Anisotropic chiral Rabi model: lowest level of a sector

A doublet (σz = ±1, σ₊ = σ₋† = |↑⟩⟨↓|) couples to untruncated oscillators a and b. In units of a's quantum,
H = a†a + 0.75b†b + σz + (aσ₊ + a†σ₋) + 1.5(b†σ₊ + bσ₋).
Enclose the lowest energy E among the states that H connects to |0,0,↓⟩ (no quanta in a, none in b).

Bounds are rounded outwards (lower ones down, upper ones up). Gaps, misses and percentage errors come from the printed numbers.

aσ₊ annihilates |0,0,↓⟩, and b†σ₊ and a†σ₋ alternately generate |0,0,↓⟩, |0,1,↑⟩, |1,1,↓⟩, |1,2,↑⟩, |2,2,↓⟩, …. In this chain d(n) = ⟨n|H|n⟩ and β(n) = ⟨n−1|H|n⟩², counting sites from 0.
|j,j,↓⟩: d(2j) = j + 0.75j − 1 = 1.75j − 1, β(2j) = j.
|j,j+1,↑⟩: d(2j+1) = j + 0.75(j+1) + 1 = 1.75j + 1.75, β(2j+1) = 2.25(j+1).
Thus d = −1, 1.75, 0.75, 3.5, 2.5, 5.25, 4.25, 7, … and β = 0, 2.25, 1, 4.5, 2, 6.75, 3, 9, ….

For any weight q > 0, a link can lower the energy by at most qψ(n)² + (β/q)ψ(n−1)², by a completed square. So H ≥ diag R, with R(n) = d(n) − q(n) − β(n+1)/q(n+1) and q(0) = 0. The weights q(2j) = j and q(2j+1) = 1.5(j+1) give
R(2j) = 1.75j − 1 − j − 1.5 = 0.75j − 2.5,
R(2j+1) = 1.75j + 1.75 − 1.5(j+1) − 1 = 0.25j − 0.75.
So R = −2.5, −0.75, −1.75, −0.5, −1, … and E ≥ R(0) = −2.5.

Now keep sites 0 to 6 exact. For the tail, q(2j) = 1.25j and q(2j+1) = 1.5(j+1) give
R(2j) = 1.75j − 1 − 1.25j − 1.5 = 0.5j − 2.5,
R(2j+1) = 1.75j + 1.75 − 1.5(j+1) − 0.8 = 0.25j − 0.55.
Beyond site 6, R(n) ≥ R(8) = −0.5 ≥ x = −1.78, so there the pivots of H − x, eliminated inwards by p(n) = d(n) − x − β(n+1)/p(n+1), are at least q(n). From q(7) = 6, rounding down:
p(6): 6.03 − 9/6 → 4.53
p(5): 7.03 − 3/4.53 → 6.367
p(4): 4.28 − 6.75/6.367 → 3.219
p(3): 5.28 − 2/3.219 → 4.658
p(2): 2.53 − 4.5/4.658 → 1.563
p(1): 3.53 − 1/1.563 → 2.89
p(0): 0.78 − 2.25/2.89 → 0.001
All are positive, so E ≥ −1.78. The state ψ = (50, −26, 17, −8, 3, −1) has Σψ² = 3539 and Σdψ² = −2500 + 1183 + 216.75 + 224 + 22.5 + 5.25 = −848.5, and the links subtract 2(1300√2.25 + 442√1 + 136√4.5 + 24√2 + 3√6.75) ≥ 5444.4, so ⟨H⟩ ≤ (−848.5 − 5444.4)/3539 ≤ −1.778.

The coupling lowers the level by S = d(0) − E ≈ 0.779. Each row is a separate certificate, whose pivots keep more digits than the worked ones.
last site kept | lower (pivots) | upper (chain cut there) | gap/S | time
1 | −2.00 (tail) | −1.65 | 0.45 | 3 ms
2 | −1.85 | −1.73 | 0.15 | 3 ms
4 | −1.7805 | −1.7764 | 0.0053 | 4 ms
5 | −1.77892 | −1.77853 | 5.0e-4 | 3 ms
7 | −1.7788163 | −1.7788098 | 8.3e-6 | 5 ms
9 | −1.778814555 | −1.778814487 | 8.7e-8 | 6 ms
(tail): set by the least R further out.

The bound −2.5 misses by 93% of S, of which 60% is ⟨R⟩ − R(0) and 40% the dropped squares. Uncertified, ⟨a†a⟩ ≈ 0.102, ⟨b†b⟩ ≈ 0.310 and ⟨σz⟩ ≈ −0.584.

Second-order perturbation theory about site 0 gives −1 − 2.25/2.75 ≈ −1.8182, which is too low by 5.1% of S. Fourth order adds (2.25/2.75²)(2.25/2.75 − 1/1.75) ≈ 0.0734, and the sum, −1.7448, is too high by 4.4% of S.

With the couplings scaled by λ, new round weights, and the miss and S taken from each row's upper bound:
λ | bound from the least R | E | its miss/S
0.25 | −1.0938 | [−1.0509, −1.0508] | 85%
0.5 | −1.375 | [−1.201, −1.200] | 88%
1.5 | −4.38 | [−2.77, −2.76] | 92%
2 | −6.63 | [−4.25, −4.24] | 74%
3 | −14.50 | [−8.67, −8.66] | 76%